Zero-point energy of HHgCl with the exact kinetic energy

In HHgCl, let ρ₁ and ρ₂ be the vectors from the central Hg to H and Cl, in units of 1.609 and 2.315 Å, and θ the angle between them. Put uᵢ = 1/|ρᵢ|, zᵢ = 1 − uᵢ and d = cos θ + 1. With the commonest isotopes and the centre of mass removed, in cm⁻¹,

H = −6.461∇₁² − 0.08995∇₂² − (0.1796∇₁ + 0.1248∇₂)² + V₁ + V₂ + (6.461u₁² + 0.08995u₂²)(3260d + 300d²) + W,
V₁ = 170000z₁² − 48000z₁³ + 20000z₁⁶,
V₂ = 293000z₂² − 467000z₂³ + 30000000z₂⁶,
W = 4700z₁z₂.

The potential was fitted to B3LYP/def2-TZVPP gradients near equilibrium, except for the sixth powers, which were added to keep each Vᵢ above most of its quadratic term. The rounded numbers define H. Bound the lowest of its levels E₀ ≤ E₁ ≤ … with zero angular momentum. All claims are about this model, not about experiment.

Bounds, including any figure marked "at least", are rounded outwards (lower ones down, upper ones up), and the coefficients of inequalities in the safe direction. Gaps and percentages come from the printed bounds.

Three steps lead to a solvable operator below H. The term with the sum of gradients is the central Hg atom's kinetic energy, which is nonnegative and is dropped. By Sturm's theorem V₁ ≥ 139000z₁² and V₂ ≥ 237000z₂². And completing squares, 4700z₁z₂ ≥ −706z₁² − 7830z₂².

At zero angular momentum ψ depends only on the lengths ρᵢ and on c = cos θ, and on ρ₁ρ₂ψ each −∇ᵢ² acts as −∂²/∂ρᵢ² + uᵢ²L², with L² = −∂_c(1 − c²)∂_c. What is left therefore separates, since both bonds see the same angular operator L² + 3260d + 300d². Its lowest levels λ are at least 80.33 and 241.37, as found in Legendre polynomials with the potential among high degrees replaced by its minimum.

Each bond is then a Kratzer problem k(−∂²/∂ρ² + λu²) + Dz², with levels D(1 − g/n²) for g = D/k and n = v + ½ + √(g + λ + ¼), v = 0, 1, …. For Hg–H, k = 6.461 and D = 139000 − 706 = 138294, so g ≈ 21404.4 and the lowest has n − √g ≈ 0.775130 and an energy of at least 1453.83. For Hg–Cl, k = 0.08995 and D = 237000 − 7830 = 229170, so g ≈ 2547750 and the lowest has n − √g ≈ 0.525242 and an energy of at least 150.74. Adding the two bonds' energies at the same λ, for quanta (v₁, v₂, angular), gives E₀ ≥ 1604.57 from (0, 0, 0), E₁ ≥ 1891.17 from (0, 1, 0), E₂ ≥ 2177.23 from (0, 2, 0) and E₃ ≥ 2462.76 from (0, 3, 0) (200 ms).

That bound on E₀ is 139.3 under the best upper bound below, or 8.0% of E₀. In the best trial state below (uncertified), the central atom's kinetic energy accounts for 19.0 of it, the lowered stretching curves for 110.7 and the cross terms for 4.6; the other 5 is gained by relaxing the state.

Now take ρ₁^162.7 exp(−162ρ₁) ρ₂^1667.2 exp(−1666ρ₂) (1 − cos θ)^80 times a polynomial in ρ₁, ρ₂ and cos θ. All integrals are rational multiples of its norm (3.5 s). The Ritz energy ε is an upper bound, and with E₁ ≥ 1891.17 and the variance σ², Temple's lower bound is ε − σ²/(1891.17 − ε), provided that the denominator is positive.

degree | functions | ε | σ² | Temple's bound | gap/E₀
0 | 1 | 1744.2 | 798.4 | 1738.6 | 0.32%
2 | 10 | 1744.0 | 410.2 | 1741.1 | 0.17%
4 | 35 | 1743.8474 | 1.127 | 1743.8396 | 0.00045%
6 | 84 | 1743.84722 | 0.007881 | 1743.84716 | 3.4×10⁻⁶%
8 | 165 | 1743.84722 | 7.126×10⁻⁵ | 1743.84721 | 5.7×10⁻⁷%

So 1743.84721 ≤ E₀ ≤ 1743.84722 for HHgCl. The harmonic frequencies of this H are 2101.2, 532.7, 532.7 and 351.5, and half their sum, 1759.05, is too high by at least 15. The best state has ⟨z₁⟩ = 0.0105, ⟨z₂⟩ = 0.00126 and ⟨d⟩ = 0.012, uncertified.

Gaps and ratios use the printed bounds unless stated. Intermediate decimals and uncertified values are each rounded from full precision, but the half sum and the gain from relaxing use the printed ones. The final lower bound is the row of degree 8.